Bottom of the lowest band, from local energies, in a simple cubic lattice with space group Pa3̄

A particle in the infinite continuum has H = −∇² + V, where

V = 2 C₁ − C₂
C₁ = cos x cos y cos z
C₂ = sin 2x cos y sin z + cyclic

Lengths are in units of a/2π and energies of (2πħ/a)²/2m, for a cube of side a. Reciprocal vectors G = (h, j, l) have integer entries, and |G|² = h² + j² + l². Bound the least energy E₀, which is measured from V's mean. “+ cyclic” adds the two images, under x → y → z → x, of all the terms before it in its sum.

Bounds are rounded outwards (lower ones down, upper ones up). Percentages come from the printed numbers.

Term by term V ≥ −(2×1 + 1×3) = −5, and subdividing the cell proves V ≥ v = −2.44. To improve on E₀ ≥ −2.44, write H = (∇ + ∇S)†·(∇ + ∇S) + ε, with S real and periodic. Here ε = V + ∇²S − |∇S|² is the local energy of exp(−S). The first term is nonnegative and annihilates exp(−S), so min ε ≤ E₀ ≤ max ε (Barta).

Build S from C₁ and C₂. Each symmetrized wave C below has −∇²C = tC, so its coefficient in ∇Cᵢ·∇Cⱼ is that in CᵢCⱼ times (tᵢ + tⱼ − t)/2.

wave | t | size at most
C₁ | 3 | 1
C₂ | 6 | 3
C₃ = cos 2x + cos 2y + cos 2z | 4 | 3
C₄ = cos(2x + y) − cos(2x − y) + cyclic | 5 | 6
C₅ = cos(2x + 2y) + cos(2x − 2y) + cyclic | 8 | 6
C₆ = cos 2x sin 2y sin z + cyclic | 9 | 3
C₇ = cos 2x cos 2y cos 2z | 12 | 1
C₈ = cos(3x + 2z) − cos(3x − 2z) + cyclic | 13 | 6
C₉ = sin 3x sin 2y cos z + cyclic | 14 | 3
C₁₀ = cos 3x sin y sin 2z + cyclic | 14 | 3
C₁₁ = cos 4x + cos 4y + cos 4z | 16 | 3
C₁₂ = sin 3x cos 2y sin 2z + cyclic | 17 | 3
C₁₃ = cos(4x + 2y) + cos(4x − 2y) + cyclic | 20 | 6
C₁₄ = cos(4x + 2z) + cos(4x − 2z) + cyclic | 20 | 6
C₁₅ = cos 3x sin 3y sin 2z + cyclic | 22 | 3
C₁₆ = cos 4x cos 2y cos 2z + cyclic | 24 | 3

C₁² = 1/8 + (1/8) C₃ + (1/16) C₅ + (1/8) C₇, so |∇C₁|² = 3/8 + (1/8) C₃ − (1/16) C₅ − (3/8) C₇
C₁C₂ = −(1/16) C₄ + (1/8) C₆ − (1/16) C₈ + (1/8) C₁₂, so ∇C₁·∇C₂ = −(1/8) C₄ + (1/8) C₈ − (1/2) C₁₂
C₂² = 3/8 + (1/4) C₂ − (1/16) C₅ + (1/4) C₉ − (1/4) C₁₀ − (1/8) C₁₁ − (1/16) C₁₃ + (1/16) C₁₄ − (1/4) C₁₅ + (1/8) C₁₆, so |∇C₂|² = 9/4 + (3/4) C₂ − (1/8) C₅ − (1/4) C₉ + (1/4) C₁₀ + (1/4) C₁₁ + (1/4) C₁₃ − (1/4) C₁₄ + (5/4) C₁₅ − (3/4) C₁₆

For S = s₁C₁ + s₂C₂, ε has mean −0.375 s₁² − 2.25 s₂², and its terms include C₁ times 2 − 3 s₁ and C₂ times −1 − 6 s₂ − 0.75 s₂².

The coefficients 2/3 and −1/6 would make ∇²S cancel V. Tuned for a term-by-term estimate, S = 0.66 C₁ − 0.17 C₂ gives
ε = −0.228375 + 0.02 C₁ − 0.001675 C₂ − 0.05445 C₃ − 0.02805 C₄ + 0.0308375 C₅ + 0.16335 C₇ + 0.02805 C₈ + 0.007225 C₉ − 0.007225 C₁₀ − 0.007225 C₁₁ − 0.1122 C₁₂ − 0.007225 C₁₃ + 0.007225 C₁₄ − 0.036125 C₁₅ + 0.021675 C₁₆.
The waves add up to at most 1.5351 in size, so E₀ ≥ −1.764.

Tuned for the true minimum, S = 0.54 C₁ − 0.15 C₂ gives
ε = −0.159975 + 0.38 C₁ − 0.116875 C₂ − 0.03645 C₃ − 0.02025 C₄ + 0.0210375 C₅ + 0.10935 C₇ + 0.02025 C₈ + 0.005625 C₉ − 0.005625 C₁₀ − 0.005625 C₁₁ − 0.081 C₁₂ − 0.005625 C₁₃ + 0.005625 C₁₄ − 0.028125 C₁₅ + 0.016875 C₁₆.
Subdivision proves −0.546 ≤ ε ≤ 0.39 everywhere.

Since min ε is concave in S, it can be maximized numerically, and then proved by subdivision. The listed waves join S in order of their terms' sizes in the last ε above. The shortfall is measured from the upper end of −0.2334 ≤ E₀ ≤ −0.2333, which Ritz's method and a Schur complement give in 574 fully symmetric functions (the ground state is positive, so it has that symmetry).

waves in S | rounded coefficients of C₁, C₂ | E₀ ≥ | relative shortfall | time
C₁ and C₂ | 0.54, −0.15 | −0.546 | 134% | 0.2 s
+ C₅, C₁₂ | 0.62, −0.16 | −0.440 | 89% | 0.5 s
+ C₃, C₄, C₈ | 0.63, −0.16 | −0.386 | 65% | 0.4 s
+ C₇, C₁₃, C₁₄, C₁₅, C₁₆ | 0.65, −0.17 | −0.280 | 20% | 0.6 s
+ C₆, C₉, C₁₀, C₁₁ | 0.65, −0.17 | −0.271 | 16% | 0.7 s

The dual of the first row minimizes the energy over densities subject only to the uncertainty relation ⟨−∇²⟩ ≥ (9/4) ⟨C₁⟩²/⟨3/8 + (1/8) C₃ − (1/16) C₅ − (3/8) C₇⟩ and those for other mixtures of C₁ and C₂. These means are uncertified:

mean of | relaxed density | ground state
C₁ | −0.32 | −0.17
C₂ | 0.31 | 0.13
−∇² | 0.40 | 0.24

Second-order perturbation theory gives −2²×(1/8)/3 − 1²×(3/8)/6 ≈ −0.2292, which is provably too high, by about 1.8% of |E₀|.